Lowest level of a dodecomino with free and repulsive walls

· A B C D E
· F G H · ·
I J · · · ·
K L · · · ·

In the union of these 12 unit squares, a particle has the energy ∫|∇ψ|² + ∮αψ², so that ∂ψ/∂n + αψ = 0 on the boundary. Here α = 3 along the left of IK and the bottom of GH; and α = 0 (free, or Neumann) on every other wall. Bound the lowest eigenvalue λ, in the continuum. Where is the coarse lower bound's slack?

Bounds are rounded outwards (lower ones down, upper ones up). Gaps come from the printed bounds.

A constant ψ gives λ ≤ (3×4)/12 = 1. Along a straight run of squares, the energy per unit probability is at least the lowest level of an interval with the same length and end coefficients.

direction | runs | length | α at the ends | level ≥
along x | ABCDE | 5 | 0, 0 | 0
along x | FGH | 3 | 0, 0 | 0
along x | IJ, KL | 2 | 0, 3 | 0.4553
along y | AFJL | 4 | 0, 0 | 0
along y | BG, CH | 2 | 0, 3 | 0.4553
along y | D, E | 1 | 0, 0 | 0
along y | IK | 2 | 0, 0 | 0

No square's two runs are cheaper than A's, so slicing gives only λ ≥ 0.

From above, try a piecewise bilinear ψ with these corner values:

 ·  7  7  9 13 18 20
 ·  6  6  7 11 18 20
 1  3  3  2  2  ·  ·
 1  2  2  ·  ·  ·  ·
 0  2  2  ·  ·  ·  ·

Summed over A to L, ∫|∇ψ|² = (6 + 28 + 120 + 226 + 24 + 54 + 100 + 334 + 16 + 6 + 16 + 0)/6 = 155 and ∫ψ² = (1524 + 1906 + 3660 + 8212 + 13008 + 756 + 778 + 1252 + 118 + 228 + 64 + 144)/36 = 5275/6. The integral of ψ² is 35/3 where α = 3. So λ ≤ 228/1055 ≤ 0.2162.

Hersch's method gives each shared edge its own number p, and adds p∫ψ² over that edge to the energy on one side and −p∫ψ² on the other, which changes nothing in total. Each square then separates into intervals with these Robin coefficients at their ends (α at walls), and λ is at least the lowest square's level. The table gives each interval's two coefficients and its ground state, with rounded constants and coordinates measured within the square, and adds up the exact levels, each rounded down.

square | x ends: ground state | y ends: ground state | level ≥
A | (0, −0.102): cosh(0.325x) | (0.326, 0): cos(0.542(1−y)) | −0.1056 + 0.2934 = 0.1878
B | (0.102, −0.267): cosh(0.451x + 0.23) | (0.452, 0): cos(0.626(1−y)) | −0.2033 + 0.3914 = 0.1881
C | (0.267, −0.512): cosh(0.644x + 0.44) | (0.764, 0): cos(0.777(1−y)) | −0.4147 + 0.6036 = 0.1889
D | (0.512, −0.201): cos(0.434x − 0.87) | (0, 0): 1 | 0.1883
E | (0.201, 0): cos(0.434(1−x)) | (0, 0): 1 | 0.1882
F | (0, 0.188): cos(0.420x) | (0.503, −0.326): sin(0.111y + 0.22) | 0.1767 + 0.0122 = 0.1889
G | (−0.188, −0.239): cosh(0.666x − 0.29) | (3, −0.452): sin(0.795y + 0.26) | −0.4434 + 0.6315 = 0.1881
H | (0.239, 0): cos(0.470(1−x)) | (3, −0.764): sinh(0.179y + 0.060) | 0.2211 − 0.0322 = 0.1889
I | (3, −0.761): sinh(0.159x + 0.053) | (0.232, 0): cos(0.464(1−y)) | −0.0253 + 0.2151 = 0.1898
J | (0.761, 0): cos(0.776(1−x)) | (0.25, −0.503): cosh(0.642y + 0.41) | 0.6018 − 0.4127 = 0.1891
K | (3, −0.547): sin(0.664x + 0.22) | (0, −0.232): cosh(0.501y) | 0.4406 − 0.2512 = 0.1894
L | (0.547, 0): cos(0.679(1−x)) | (0, −0.25): cosh(0.522y) | 0.4603 − 0.2723 = 0.1880

Hence λ ≥ 0.1878, set by A. Subdividing tightens this. Each row below uses the optimal p on its grid for the lower bound, and Rayleigh–Ritz with piecewise biquadratic functions for the upper one. Graded parts grow as 1:3:5:… from both ends.

parts per side | numbers p | functions | lower | upper | gap/upper | time
1 | 14 | 69 | 0.1883 | 0.1985 | 5.1% | 9 ms
2 equal | 76 | 233 | 0.1926 | 0.1972 | 2.3% | 20 ms
4 graded | 344 | 849 | 0.1952 | 0.1965 | 0.66% | 40 ms
8 graded | 1456 | 3233 | 0.19602 | 0.19636 | 0.17% | 0.1 s
16 graded | 5984 | 12609 | 0.196250 | 0.196337 | 0.044% | 0.5 s

With undivided squares, the best p makes all 12 levels equal, and their Lagrange multipliers act as probabilities. On the best trial state the 12 inequalities have a total slack of 0.196337 − 0.1883 ≈ 0.0080. The shares, uncertified, are:

square | multiplier | trial probability | slack
E | 39.7% | 40.2% | 0.2%
D | 26.6% | 26.4% | 27.3%
C | 11.6% | 11.6% | 18.5%
B | 6.3% | 6.4% | 0.9%
A | 5.0% | 5.0% | 0.4%
H | 3.1% | 3.5% | 19.7%
F | 2.9% | 2.5% | 12.6%
G | 2.4% | 2.4% | 12.7%
J | 1.2% | 0.9% | 5.8%
L | 0.7% | 0.6% | <0.1%
I | 0.3% | 0.3% | 1.9%
K | 0.2% | 0.2% | <0.1%